Conditions for an energy difference from 2-RDM bounds: 8 electrons in 6 orbitals of nitrosamine with its N1–H5 bond stretched to 2.00 Å

Nitrosamine (H₂N₂O, SMILES NN=O, with its heavy atoms numbered from the left), with its N1–H5 bond stretched from 1.01 to 2.00 Å. It lies in the xy plane. Bond lengths in Å: N1–N2 1.31. We keep 8 electrons in 6 localized RHF/6-31G* orbitals, and freeze the other 16. Filled in the mean field: 1 = σ(N1–N2), 2 = σ(N1–H5), 3 = p(O), 4 = πz(N1–N2). Empty: 5 = σ*(N1–H5), 6 = σ*(N1–N2).

H = Σ h_pq E_pq + ½ Σ (pq|rs)(E_pq E_rs − δ_qr E_ps), where E_pq = a_p†a_q + b_p†b_q, and a and b annihilate up and down electrons. Our bounds are for this finite model, defined by these rounded integrals, with h_pq = h_qp, (pq|rs) = (qp|rs) = (rs|pq) and all others zero. Repulsion integrals under 10 were replaced by their mean field. All energies are in millihartree.
h11 = −4410, h22 = −3096, h33 = −2841, h44 = −3570, h55 = −2567, h66 = −3161, h12 = −172, h13 = −40, h15 = 189, h16 = −211, h23 = 95, h25 = −728, h26 = −83, h35 = −38, h36 = 129, h56 = −12
(11|11) = 821, (11|22) = 419, (11|33) = 322, (11|44) = 568, (11|55) = 360, (11|66) = 741, (22|22) = 482, (22|33) = 202, (22|44) = 442, (22|55) = 461, (22|66) = 411, (33|33) = 758, (33|44) = 267, (33|55) = 188, (33|66) = 342, (44|44) = 595, (44|55) = 377, (44|66) = 549, (55|55) = 531, (55|66) = 355, (66|66) = 731
(12|12) = 21, (14|14) = 51, (15|15) = 22, (16|16) = 183, (24|24) = 22, (25|25) = 162, (26|26) = 17, (35|35) = 11, (36|36) = 18, (45|45) = 15, (46|46) = 29, (56|56) = 17
(11|12) = 36, (11|15) = −55, (11|23) = −16, (11|25) = 142, (11|26) = 20, (11|36) = −48, (22|12) = 14, (22|13) = −15, (22|16) = 83, (22|25) = 70, (22|26) = 14, (22|35) = −21, (22|36) = −26, (33|13) = 17, (33|15) = −24, (33|16) = −48, (33|23) = −11, (33|25) = 43, (33|35) = 64, (33|36) = 66, (33|56) = 13, (44|12) = 26, (44|13) = −15, (44|15) = −31, (44|16) = 88, (44|23) = −12, (44|25) = 152, (44|26) = 14, (44|36) = −34, (44|56) = −13, (55|13) = −15, (55|15) = 22, (55|16) = 68, (55|23) = 10, (55|25) = −25, (55|35) = −30, (55|36) = −21, (66|12) = 32, (66|15) = −49, (66|16) = −22, (66|23) = −15, (66|25) = 144, (66|26) = 17, (66|36) = −45
(12|25) = 26, (12|26) = 16, (12|56) = 12, (13|16) = −22, (14|24) = 11, (14|46) = 22, (15|25) = −28, (15|26) = 10, (15|56) = 12, (16|25) = 50, (16|56) = −22, (23|25) = −16, (24|45) = 16, (25|26) = 10, (25|35) = 12, (25|36) = −12, (26|56) = 13, (35|36) = 10

Let Δ be the energy of the lowest doublet with 9 electrons less that of the lowest singlet with 8, which is the energy of attaching an electron within these orbitals. The difference of two lower bounds only estimates Δ. A rigorous window takes each lower bound against the other state's upper bound, so its width is the sum of the two gaps. Which conditions narrow it? The variational 2-RDM (two-electron reduced density matrix) lower bound, or bootstrap, is a semidefinite program. Its unknowns are the one- and two-body moments (expectation values), and it minimizes ⟨H⟩ under conditions that the true state meets. The moments that it finds, the minimizer, need not be those of any state. They can be taken real, and averaged over spin rotations and the changes of orbitals' signs that leave H unchanged. For an open shell, averaging over rotations makes the program smaller but the bound weaker. We start with the sum rules ⟨N⟩ = 8, ⟨E_pq N⟩ = 8⟨E_pq⟩ and ⟨S²⟩ = 0 for the singlet, or ⟨N⟩ = 9, ⟨E_pq N⟩ = 9⟨E_pq⟩ and ⟨S²⟩ = ¾ for the doublet, and with ⟨O†O⟩ ≥ 0 for every O that removes two electrons (the P condition), adds two (Q) or moves one (G). At each step we try further conditions, going on to larger ones, up to a limit, if none gains much. We shortlist them by their results, and from that list keep for both states the cheapest that narrows the window at least two thirds as much as the best. Where a cost differs between the states we give the larger.

For orbital 1, say, α1 = a1†a1, β1 = b1†b1, α1′ = 1 − α1, n1 = E11, m1 = 2 − n1, q1 = n1 − 1, S1 is its spin, and z1, s1 and d1 project on zero, single and double occupation. Numbers are computed in floating point unless they are called proved. Proved bounds are rounded outwards. Unproved energies and gains can be off by 1 in their last digit, as we round them so that they add up. Working uses the printed numbers, an expectation value given without working uses the unrounded moments, and a 0 may be a small number rounded.

The upper bounds come from trial states. Their main configurations are given as the number of electrons in each orbital, with their weights rounded down.
With 8 electrons, the lowest singlet eigenvector is at −16557.354, with 222200 89.5%, 202220 8.0%, 212210 0.77%, 022202 0.49%, 112220 0.38%, 211220 0.30%.
With 9 electrons, the lowest doublet eigenvector is at −16522.901, with 222210 96.4%, 212220 1.3%, 022212 0.52%, 122211 0.46%, 221220 0.36%, 222201 0.23%.
They put Δ at 34.453.

Step 1. P, Q and G leave gaps of 2.051 and 0.670. So the difference of the two lower bounds has an error of +1.381, and the window on Δ has width 2.721.

We look at the singlet. We show a few of the moments, rounded, in units of 10⁻⁴. We mostly pick ones that differ a lot from the trial state's, or that a test below depends on.
moment | meaning | trial state | minimizer
d6 | σ*(N1–N2) doubly occupied | 59 | 70
m4 | holes in πz(N1–N2) | 10 | 39
z4 | πz(N1–N2) empty | 5 | 16
n5n6 | electrons in σ*(N1–H5) times electrons in σ*(N1–N2) | 44 | 124
S2·S6 | spin correlation of σ(N1–H5) and σ*(N1–N2) | 3 | 9
S4·S5 | spin correlation of πz(N1–N2) and σ*(N1–H5) | 0 | −10
E51E62 | electrons from σ(N1–N2) to σ*(N1–H5) and from σ(N1–H5) to σ*(N1–N2) | −11 | −265
Against the trial state, the minimizer changes the terms of H that move no electrons by +2.39. Among the others, it saves most on moving two electrons from σ(N1–N2) and σ(N1–H5) to σ*(N1–H5) and σ*(N1–N2) (−1.34), then a pair from σ(N1–N2) to σ*(N1–N2) (−0.93), then a pair from πz(N1–N2) to σ*(N1–N2) (−0.75).

To find the numbered tests, we scan thousands of simple inequalities at the minimizer, and pick a few that it breaks, favouring short ones with a large estimated gain.

(1) An odd number of electrons in σ*(N1–H5) leaves a net spin. With Y = n5 − 1 and T = 2 S4 + S5, Y + 2Tz is odd, so its square is at least 1, and averaging over rotations gives 3Y² + 4T² ≥ 3.
⟨Y²⟩ = ⟨1 − n5 + 2 d5⟩ = 10000 − 1920 + 2(902) = 9884
⟨T²⟩ = ⟨3 s4 + ¾ s5 + 4 S4·S5⟩ = 3(8) + ¾(116) + 4(−10) = 71
⟨3Y² + 4T² − 3⟩ = 3(9884) + 4(71) − 30000 = −64, which is impossible. The trial state gives 0.

(2) The spin of σ(N1–H5) can couple to σ*(N1–N2) only while that holds one electron, and S2·S6 is −¾ in a singlet and ¼ in a triplet. So S2·S6 ≤ ¼ s6.
⟨¼ s6 − S2·S6⟩ = ¼(12) − 9 = −6, which is impossible. The trial state gives 2.2.

We look at the doublet.
moment | meaning | trial state | minimizer
m1n6 | holes in σ(N1–N2) times electrons in σ*(N1–N2) | 283 | 294
S1·S5 | spin correlation of σ(N1–N2) and σ*(N1–H5) | 6 | 24
S5·S6 | spin correlation of σ*(N1–H5) and σ*(N1–N2) | −9 | −21
E61 | an electron from σ(N1–N2) to σ*(N1–N2) | −922 | −924
E51E62 | electrons from σ(N1–N2) to σ*(N1–H5) and from σ(N1–H5) to σ*(N1–N2) | 179 | 126
Against the trial state, the minimizer changes the terms of H that move no electrons by +0.41. Among the others, it saves most on moving an electron from σ(N1–N2) to σ*(N1–N2) (−0.49), then two electrons from σ(N1–N2) and σ(N1–H5) to σ*(N1–H5) and σ*(N1–N2) (−0.44), then a pair from πz(N1–N2) to σ*(N1–N2) (−0.22).

Erdahl's T1 condition is ⟨O†O + OO†⟩ ≥ 0 for any sum O of products of three annihilators. The three-body terms cancel.
(3) This tests the amplitude for moving an electron from σ(N1–N2) to p(O) with the T1 operators u = a1b5a6, v = b1a5a6 and w = a3b5a6, writing (u,v) for ⟨u†v + vu†⟩.
(u,u) = ⟨α1β5α6 + α1′β5′α6′⟩ = ⟨¼ m1 + ¼ n6 − ¼ m1q5 − ¼ m1n6 + ¼ q5n6 − ⅓ S1·S5 + ⅓ S1·S6 − ⅓ S5·S6⟩ = ¼(195) + ¼(226) − ¼(45) − ¼(294) + ¼(15) − ⅓(24) + ⅓(−46) − ⅓(−21) ≈ 7.9
(v,v) = ⟨β1α5α6 + β1′α5′α6′⟩ = ⟨¼ m1 + ¼ n6 − ¼ m1q5 − ¼ m1n6 + ¼ q5n6 − ⅓ S1·S5 − ⅓ S1·S6 + ⅓ S5·S6⟩ = ¼(195) + ¼(226) − ¼(45) − ¼(294) + ¼(15) − ⅓(24) − ⅓(−46) + ⅓(−21) ≈ 24.6
(w,w) = ⟨α3β5α6 + α3′β5′α6′⟩ = ⟨¼ m3 + ¼ n6 − ¼ m3q5 − ¼ m3n6 + ¼ q5n6 − ⅓ S3·S5 + ⅓ S3·S6 − ⅓ S5·S6⟩ = ¼(53) + ¼(226) − ¼(40) − ¼(18) + ¼(15) − ⅓(2) + ⅓(−11) − ⅓(−21) ≈ 62
(u,v) = ⟨−a1†b5†b1a5⟩ = ⟨⅔ S1·S5⟩ = ⅔(24) = 16
(u,w) = ⟨−a3†a1 + a3†a1β5 + a3†a1α6⟩ = ⟨−⅙ E31 + ⅓ E31q5 + ⅙ E31n6 + ⅙ E51E35 − ⅙ E61E36⟩ = −⅙(60) + ⅓(31) + ⅙(41) + ⅙(−33) − ⅙(−64) ≈ 12.3
(v,w) = ⟨−a3†b5†b1a5⟩ = ⟨−⅙ E31 − ⅙ E31q5 − ⅓ E51E35⟩ = −⅙(60) − ⅙(31) − ⅓(−33) ≈ −4.2
For O = 4u − 2v − w, (O,O) = 16(7.9) + 4(24.6) + 62 − 16(16) − 8(12.3) + 4(−4.2) ≈ −84, which is impossible. The trial state gives 162.

T2 is like T1, but for products of a creator followed by two annihilators. Braces limit O to some orbitals. Three sets in braces give the orbitals for each of O's three factors. Doublet or quartet limits O to that spin. We can ask that a few orbitals have a positive reduced density matrix, with only the electron numbers and spins that the other orbitals can complete. Its higher moments are new unknowns, shared with any other condition on those orbitals.
A condition's cost is its number of Lagrange multipliers: one for an equation or inequality, and r(r + 1)/2 for each spin block with r rows, which makes 2034 for P, Q and G. Its gain is the rise in the bound when we add it and solve again.
To search for good orbitals for a type of condition, we estimate the gains of many choices for one state, solve with up to three of the most promising, and list the best for that state. Other candidates may just take the orbitals of a numbered test. In all we solve with 22 conditions, and list 12.
condition | cost | singlet's gain | doublet's gain | error | width
(1) alone | 1 | 0.039 | 0.000 | +1.342 | 2.682
(3) with any coefficients | 6 | 0.000 | 0.005 | +1.386 | 2.716
T1 on {5}{6}{1,3} | 13 | 0.000 | 0.008 | +1.389 | 2.713
density matrix of {2,6} | 15 | 0.083 | 0.000 | +1.298 | 2.638
quartet T2 on {2,6}†{1,6}{5,6} | 21 | 0.136 | 0.000 | +1.245 | 2.585
(2) for every choice of orbitals | 30 | 0.085 | 0.001 | +1.297 | 2.635
doublet T2 on {5,6}†{6}{1,2} | 36 | 0.102 | 0.000 | +1.279 | 2.619
T2 on {2,6} | 39 | 0.045 | 0.000 | +1.336 | 2.676
T2 on {1,5,6}†{6}{1,2,3} | 216 | 0.329 | 0.000 | +1.052 | 2.392
T1 on {1,2,5,6} | 220 | 0.430 | 0.026 | +0.977 | 2.265
density matrices of {1,2,6}, {1,5,6} and {2,5,6} | 273 | 0.894 | 0.483 | +0.970 | 1.344
doublet T2 on {1,3,5,6}†{6}{1,2,5} | 300 | 0.374 | 0.003 | +1.010 | 2.344
We keep the density matrices of {1,2,6}, {1,5,6} and {2,5,6}, and the gaps become 1.157 and 0.187.

Step 2. The singlet has the larger gap. The unit is now 10⁻⁵.
moment | meaning | trial state | minimizer
m4 | holes in πz(N1–N2) | 97 | 314
z4 | πz(N1–N2) empty | 48 | 117
S4·S5 | spin correlation of πz(N1–N2) and σ*(N1–H5) | 0 | −95
E64² | a pair from πz(N1–N2) to σ*(N1–N2) | −3151 | −4986
E51E62 | electrons from σ(N1–N2) to σ*(N1–H5) and from σ(N1–H5) to σ*(N1–N2) | −109 | −1099

The negative eigenvalues of the whole T1 matrix, over spin orbitals, add up to −1059 in those units, with most weight on products of the orbitals 156 (14%), 126 (12%), 256 (10%) and 456 (9%). Those of T2 add up to −7749, led by 5†16 (6%), 6†56 (5%), 2†25 (5%) and 6†16 (5%).

(4) The spin of πz(N1–N2) can't pair fully with σ(N1–H5) and σ*(N1–H5) at once. They have spin j ≤ 1, and its product with a spin ½ is at least −(j + 1)/2. So S4·(S2 + S5) ≥ −s4.
⟨s4 + S2·S4 + S4·S5⟩ = 80 + (−20) + (−95) = −35, which is impossible. The trial state gives 0.

(5) W = 2 S4·S5 + S2·S4 vanishes unless πz(N1–N2) has an unpaired electron. If only orbital 5 has one too, W ≥ −3/2, and if only 2 has, W ≥ −¾. If both have, W is ¾ in the quartet and −¾ ± ½√3 in the doublets. So, rounding down, W ≥ −(13/8) s4.
⟨(13/8) s4 + 2 S4·S5 + S2·S4⟩ = (13/8)(80) + 2(−95) + (−20) = −80, which is impossible. The trial state gives 0.

We solve with 20 conditions, and list 10.
condition | cost | singlet's gain | doublet's gain | error | width
(5) alone | 1 | 0.073 | 0.000 | +0.897 | 1.271
T2 on {4,5} | 39 | 0.040 | 0.007 | +0.937 | 1.297
density matrix of {4,5,6} | 91 | 0.173 | 0.024 | +0.821 | 1.147
density matrix of {2,4,5} | 91 | 0.122 | 0.009 | +0.857 | 1.213
(5) for every choice of orbitals | 120 | 0.073 | 0.000 | +0.897 | 1.271
quartet T2 on {1,2,3,5,6}†{1,6}{5,6} | 120 | 0.118 | 0.000 | +0.852 | 1.226
T1 on {1,6}{1,2,6}{2,5,6} | 146 | 0.074 | 0.000 | +0.896 | 1.270
T1 on {1,2,5,6} | 220 | 0.080 | 0.000 | +0.890 | 1.264
quartet T2 on {1,2,5,6} | 300 | 0.322 | 0.020 | +0.668 | 1.002
T1 on {1,2}{4,6}{1,2,4,5,6} | 336 | 0.058 | 0.000 | +0.912 | 1.286
We keep quartet T2 on {1,2,5,6}, and the gaps become 0.835 and 0.167.

Step 3. The singlet has the larger gap. The unit is now 10⁻⁴.
moment | meaning | trial state | minimizer
m4 | holes in πz(N1–N2) | 10 | 22
z4 | πz(N1–N2) empty | 5 | 9
S4·S5 | spin correlation of πz(N1–N2) and σ*(N1–H5) | 0 | −7
E64² | a pair from πz(N1–N2) to σ*(N1–N2) | −315 | −449
E61E52 | electrons from σ(N1–N2) to σ*(N1–N2) and from σ(N1–H5) to σ*(N1–H5) | −600 | −657

(6) W = 2 S4·S5 − S3·S4 vanishes unless πz(N1–N2) has an unpaired electron. If only orbital 5 has one too, W ≥ −3/2, and if only 3 has, W ≥ −¼. If both have, W is ¼ in the quartet and −¼ ± ½√7 in the doublets. So, rounding down, W ≥ −(13/8) s4.
⟨(13/8) s4 + 2 S4·S5 − S3·S4⟩ = (13/8)(4) + 2(−7) − 1 = −8.5, which is impossible. The trial state gives 0.

(7) This tests the amplitude for moving an electron from σ(N1–H5) to σ*(N1–H5) with the T2 operators u = b4†a4a5 and v = b4†a2a4.
(u,u) = ⟨α4β4′α5 + α4′β4α5′⟩ = ⟨½ m4 − z4 + ⅔ S4·S5⟩ = ½(22) − 9 + ⅔(−7) ≈ −2.7, which is already impossible
(v,v) = ⟨α2α4β4′ + α2′α4′β4⟩ = ⟨½ m4 − z4 + ⅔ S2·S4⟩ = ½(22) − 9 + ⅔(−1) ≈ 1.3
(u,v) = ⟨a5†a2α4′ − a5†a2β4′⟩ = ⟨−⅙ E52m4 + ⅓ E54E42⟩ = −⅙(7) + ⅓(−2) ≈ −1.8
For O = 2u + v, (O,O) = 4(−2.7) + 1.3 + 4(−1.8) = −16.7, which is impossible. The trial state gives 0.

T2′ extends T2 by letting each of its two squares add its own single annihilators, on any of the same orbitals, to O.
We solve with 19 conditions, and list 10.
condition | cost | singlet's gain | doublet's gain | error | width
T2 on {4}†{4}{2,5} | 13 | 0.095 | 0.006 | +0.579 | 0.901
T2 on {4}†{4}{2,5,6} | 27 | 0.108 | 0.006 | +0.566 | 0.888
density matrix of {2,4,5} | 91 | 0.095 | 0.009 | +0.582 | 0.898
(6) for every choice of orbitals | 120 | 0.058 | 0.006 | +0.616 | 0.938
doublet T2 on {4,5}†{4,6}{2,5,6} | 253 | 0.009 | 0.006 | +0.665 | 0.987
density matrices of {1,4,5}, {2,4,5} and {4,5,6} | 273 | 0.155 | 0.030 | +0.543 | 0.817
quartet T2 on {1,2,3,6}†{1,5,6}{2,5,6} | 300 | 0.142 | 0.002 | +0.528 | 0.858
T2′ on {2,4,5} | 606 | 0.095 | 0.006 | +0.579 | 0.901
quartet T2 on {1,2,3,6}†{2,5,6}{1,3,5,6} | 666 | 0.357 | 0.011 | +0.322 | 0.634
T1 on {1,2,3,5,6} | 875 | 0.109 | 0.000 | +0.559 | 0.893
We keep quartet T2 on {1,2,3,6}†{2,5,6}{1,3,5,6}, and the gaps become 0.478 and 0.156.

Step 4. The singlet has the larger gap. The unit is now 10⁻⁵.
moment | meaning | trial state | minimizer
m4 | holes in πz(N1–N2) | 97 | 203
z4 | πz(N1–N2) empty | 48 | 76
m4n5 | holes in πz(N1–N2) times electrons in σ*(N1–H5) | 103 | 291
S4·S5 | spin correlation of πz(N1–N2) and σ*(N1–H5) | 0 | −35
E61E52 | electrons from σ(N1–N2) to σ*(N1–N2) and from σ(N1–H5) to σ*(N1–H5) | −5997 | −6298

(8) This tests the amplitude for moving an electron from σ(N1–H5) to σ*(N1–H5) with the T2 operators u = b4†a4a5, v = b4†a2a4 and w = b4†a3a4.
(u,u) = ⟨α4β4′α5 + α4′β4α5′⟩ = ⟨½ m4 − z4 + ⅔ S4·S5⟩ = ½(203) − 76 + ⅔(−35) ≈ 2.2
(v,v) = ⟨α2α4β4′ + α2′α4′β4⟩ = ⟨½ m4 − z4 + ⅔ S2·S4⟩ = ½(203) − 76 + ⅔(−4) ≈ 22.8
(w,w) = ⟨α3α4β4′ + α3′α4′β4⟩ = ⟨½ m4 − z4 + ⅔ S3·S4⟩ = ½(203) − 76 + ⅔(1) ≈ 26.2
(u,v) = ⟨a5†a2α4′ − a5†a2β4′⟩ = ⟨−⅙ E52m4 + ⅓ E54E42⟩ = −⅙(41) + ⅓(−45) ≈ −21.8
(u,w) = ⟨a5†a3α4′ − a5†a3β4′⟩ = ⟨−⅙ E53m4 + ⅓ E54E43⟩ = −⅙(−4) + ⅓(−29) = −9
(v,w) = ⟨−a3†a2α4′ + a3†a2β4′⟩ = ⟨⅙ E32m4 − ⅓ E34E42⟩ = ⅙(−23) − ⅓(−7) = −1.5
For O = 5u + 3v + w, (O,O) = 25(2.2) + 9(22.8) + 26.2 + 30(−21.8) + 10(−9) + 6(−1.5) ≈ −467, which is impossible. The trial state gives 0.

We solve with 20 conditions, and list 11.
condition | cost | singlet's gain | doublet's gain | error | width
T2 on {4}†{4}{2,3,5} | 27 | 0.033 | 0.004 | +0.293 | 0.597
quartet T2 on {2,4,5} | 45 | 0.023 | 0.000 | +0.299 | 0.611
quartet T2 on {3,4,5,6} | 300 | 0.000 | 0.005 | +0.327 | 0.629
density matrices of {1,2,3}, {1,2,4}, {2,4,5} and {3,4,5} | 364 | 0.049 | 0.016 | +0.289 | 0.569
T2 on {2,4,5} | 423 | 0.023 | 0.004 | +0.303 | 0.607
density matrix of {2,3,4,5} | 507 | 0.047 | 0.010 | +0.285 | 0.577
density matrix of {1,2,5,6} | 507 | 0.258 | 0.095 | +0.159 | 0.281
T1 on {1,2,3,5,6} | 875 | 0.037 | 0.000 | +0.285 | 0.597
T1 on {1,2,3,4,6} | 875 | 0.052 | 0.000 | +0.270 | 0.582
density matrices of {1,2,5,6} and {2,3,4,5} | 1014 | 0.310 | 0.106 | +0.118 | 0.218
T2′ on {1,2,3,5}†{5,6}{2,3,5,6} | 1921 | 0.098 | 0.053 | +0.277 | 0.483
We keep the density matrix of {1,2,5,6}, and the gaps become 0.220 and 0.061.

For comparison, P, Q and G would leave 0.713 and 0.358 with all of T1 at a cost of 2695, or 0.009 and 0.001 with all of T2′ at a cost of 30201.

For the member of the multiplet with Sz = S, which S₊ annihilates, instead of the average over rotations, P, Q and G alone would cost 5772 and leave an energy gap of 0.042 for the doublet.

For the conditions that we kept, the Lagrange multipliers write H as a constant plus terms with nonnegative expectation values (a sum-of-squares certificate, too long to print). Rounding them and the trial states, checking in exact arithmetic and rounding the result outwards proves −16557.574 ≤ E(singlet) ≤ −16557.353 and −16522.963 ≤ E(doublet) ≤ −16522.901.
So 34.390 ≤ Δ ≤ 34.673.